Ground-state bootstrap of an anharmonic well in a magnetic field

A spinless particle of unit mass and charge moves in ℝ², with ħ = 1, in a uniform field B = 2 across the plane. H = ½(p − A)² + V, with A = ½B(−y, x) and
  V = −2(x² + y²) − 0.25(x² + y²)² − 0.5x²y² + 0.1(x² + y²)³ − 0.5(x³ − 3xy²).
Bound the ground energy E₀ on both sides.

Bounds, including those on V and trial energies, are rounded outwards (lower ones down, upper ones up). Widths, growth factors and percentages come from the printed numbers, and keep two significant digits.

Expanded,
  H = 0.5p_x² + 0.5p_y² − xp_y + yp_x + 0.1x⁶ + 0.3x⁴y² + 0.3x²y⁴ + 0.1y⁶ − 0.25x⁴ − x²y² − 0.25y⁴ − 0.5x³ + 1.5xy² − 1.5x² − 1.5y².
Means are averaged over the symmetry y → −y with complex conjugation. The equations of motion are
  i[H, x] = p_x + y
  i[H, y] = p_y − x
  i[H, p_x] = p_y − 0.6x⁵ − 1.2x³y² − 0.6xy⁴ + x³ + 2xy² + 1.5x² − 1.5y² + 3x
  i[H, p_y] = −p_x − 0.6x⁴y − 1.2x²y³ − 0.6y⁵ + 2x²y + y³ − 3xy + 3y
and stationarity gives
  O = y: ⟨p_y⟩ − ⟨x⟩ = 0
  O = p_x: ⟨p_y⟩ − 0.6⟨x⁵⟩ − 1.2⟨x³y²⟩ − 0.6⟨xy⁴⟩ + ⟨x³⟩ + 2⟨xy²⟩ + 1.5⟨x²⟩ − 1.5⟨y²⟩ + 3⟨x⟩ = 0
  O = xy: ⟨xp_y⟩ + ⟨yp_x⟩ − ⟨x²⟩ + ⟨y²⟩ = 0
  O = xp_x: ⟨p_x²⟩ + ⟨xp_y⟩ + ⟨yp_x⟩ − 0.6⟨x⁶⟩ − 1.2⟨x⁴y²⟩ − 0.6⟨x²y⁴⟩ + ⟨x⁴⟩ + 2⟨x²y²⟩ + 1.5⟨x³⟩ − 1.5⟨xy²⟩ + 3⟨x²⟩ = 0
  O = yp_y: ⟨p_y²⟩ − ⟨xp_y⟩ − ⟨yp_x⟩ − 0.6⟨x⁴y²⟩ − 1.2⟨x²y⁴⟩ − 0.6⟨y⁶⟩ + 2⟨x²y²⟩ + ⟨y⁴⟩ − 3⟨xy²⟩ + 3⟨y²⟩ = 0
No operator lowers the ground energy, so ⟨O†[H, O]⟩ ≥ 0:
  O = x − iy: −⟨xp_y⟩ + ⟨yp_x⟩ + ⟨x²⟩ + ⟨y²⟩ + 1 ≥ 0
  O = p_x + ip_y: −⟨p_x²⟩ − ⟨p_y²⟩ + 0.6⟨x⁵p_y⟩ − 0.6⟨x⁴yp_x⟩ + 1.2⟨x³y²p_y⟩ − 1.2⟨x²y³p_x⟩ + 0.6⟨xy⁴p_y⟩ − 0.6⟨y⁵p_x⟩ − ⟨x³p_y⟩ + 2⟨x²yp_x⟩ − 2⟨xy²p_y⟩ + ⟨y³p_x⟩ − 1.5⟨x²p_y⟩ − 3⟨xyp_x⟩ + 1.5⟨y²p_y⟩ − 3⟨xp_y⟩ + 3⟨yp_x⟩ + 1.8⟨x⁴⟩ + 3.6⟨x²y²⟩ + 1.8⟨y⁴⟩ − 2.5⟨x²⟩ − 2.5⟨y²⟩ − 3 ≥ 0
  O = p_x − ip_y: ⟨p_x²⟩ + ⟨p_y²⟩ − 0.6⟨x⁵p_y⟩ + 0.6⟨x⁴yp_x⟩ − 1.2⟨x³y²p_y⟩ + 1.2⟨x²y³p_x⟩ − 0.6⟨xy⁴p_y⟩ + 0.6⟨y⁵p_x⟩ + ⟨x³p_y⟩ − 2⟨x²yp_x⟩ + 2⟨xy²p_y⟩ − ⟨y³p_x⟩ + 1.5⟨x²p_y⟩ + 3⟨xyp_x⟩ − 1.5⟨y²p_y⟩ + 3⟨xp_y⟩ − 3⟨yp_x⟩ + 1.8⟨x⁴⟩ + 3.6⟨x²y²⟩ + 1.8⟨y⁴⟩ − 2.5⟨x²⟩ − 2.5⟨y²⟩ − 3 ≥ 0
  O = p_x − ix: −⟨p_x²⟩ + ⟨xp_y⟩ − ⟨yp_x⟩ − 0.6⟨x⁶⟩ − 1.2⟨x⁴y²⟩ − 0.6⟨x²y⁴⟩ + 2.5⟨x⁴⟩ + 3.8⟨x²y²⟩ + 0.3⟨y⁴⟩ + 1.5⟨x³⟩ − 1.5⟨xy²⟩ + 1.5⟨x²⟩ − ⟨y²⟩ − 1.5⟨x⟩ − 1 ≥ 0
  O = p_y − iy: −⟨p_y²⟩ + ⟨xp_y⟩ − ⟨yp_x⟩ − 0.6⟨x⁴y²⟩ − 1.2⟨x²y⁴⟩ − 0.6⟨y⁶⟩ + 0.3⟨x⁴⟩ + 3.8⟨x²y²⟩ + 2.5⟨y⁴⟩ − 3⟨xy²⟩ − ⟨x²⟩ + 1.5⟨y²⟩ + 1.5⟨x⟩ − 1 ≥ 0
Products of x and p are Weyl-ordered.

The lowest Landau level and V ≥ −11.929, which a sum of squares proves, give E₀ ≥ −10.929.

By themselves, squares O†O with O above weight 3 add nothing, since their leading terms can't cancel. They count in the rows that impose both ⟨O†O⟩ ≥ 0 and ⟨O†[H, O]⟩ ≥ 0. The weights are 1 for x and y and 3 for each momentum. The table has the least and greatest ⟨H⟩ that the constraints allow, for all O up to a weight, from exactly checked semidefinite duals. The width between them is relative to E₀ − min V ≈ 4.81.

constraints | free moments | lower | upper | width | seconds
squares only | 27 | −8.46 | none | — | 0.02
both, weight 3 | 27 | −8.46 | −0.77 | 1.6 | 0.07
both, weight 4 | 48 | −7.26 | −2.11 | 1.1 | 0.2
both, weight 5 | 76 | −7.150 | −4.66 | 0.52 | 0.7
both, weight 6 | 106 | −7.12338 | −5.69 | 0.30 | 3
both, weight 7 | 148 | −7.122936 | −5.76 | 0.28 | 13
both, weight 8 | 202 | −7.1228705 | −5.76 | 0.28 | 61

A trial state with 46 oscillator states a mode gives E₀ ≤ −7.1228661. With constraints left out at weight 6, each bound's distance from the opposite end of the best interval, [−7.1228705, −7.1228661], grows by the factor in brackets:

restriction | lower | upper
momenta appear in no product | −7.31 (×360) | −1.52 (×3.9)
no product of two momenta | −7.1264 (×6.9) | −5.53 (×1.1)
no O above weight 3 mixes variables | −7.167 (×86) | −2.92 (×2.9)
⟨O†[H, O]⟩ ≥ 0 only to weight 5, stationarity kept | −7.12352 (×1.3) | −5.47 (×1.2)
⟨O†O⟩ only to weight 5 | −7.135 (×24) | −5.34 (×1.2)

With ⟨H⟩ at most the trial state's energy, the constraints bound other means, beside uncertified values.

mean of | certified at weight 6 | an optimum with squares only
L = xp_y − yp_x | [4.1449, 4.1495] | 4.14
x² + y² | [4.3767, 4.3788] | 4.49
x | [−1.1438, −1.1418] | −0.35
x² − y² | [−1.4978, −1.4919] | −0.11
(x² + y²)² | [20.664, 20.680] | 20.56

The trial states (x + iy)ᵐ exp(−(x² + y²)/4v) have energies
  m = 0: 0.25/v − 3v − 2.5v² + 4.8v³ ≤ −1.321 at v = 0.7
  m = 1: 0.5/v − 1 − 6v − 7.5v² + 19.2v³ ≤ −2.486 at v = 0.52
  m = 2: 0.75/v − 2 − 9v − 15v² + 48v³ ≤ −3.084 at v = 0.42
  m = 3: 1/v − 3 − 12v − 25v² + 96v³ ≤ −3.303 at v = 0.36
  m = 4: 1.25/v − 4 − 15v − 37.5v² + 168v³ ≤ −3.228 at v = 0.32
At B = 0, weight 6 and a trial state put the ground energy in [−7.2414, −7.2402], so the diamagnetic shift is in [0.11732, 0.11854]. Keeping the zero-field state adds B²⟨x² + y²⟩/8 ≈ 2.18, which is 1700% above the shift's upper bound. In other fields, at weight 6:

B | E₀ | ⟨xp_y − yp_x⟩
1 | [−7.3, −5.7] | [1.68, 2.07]
3 | [−7.0, −5.5] | [5.46, 6.27]
4 | [−6.8, −5.3] | [7.4, 8.5]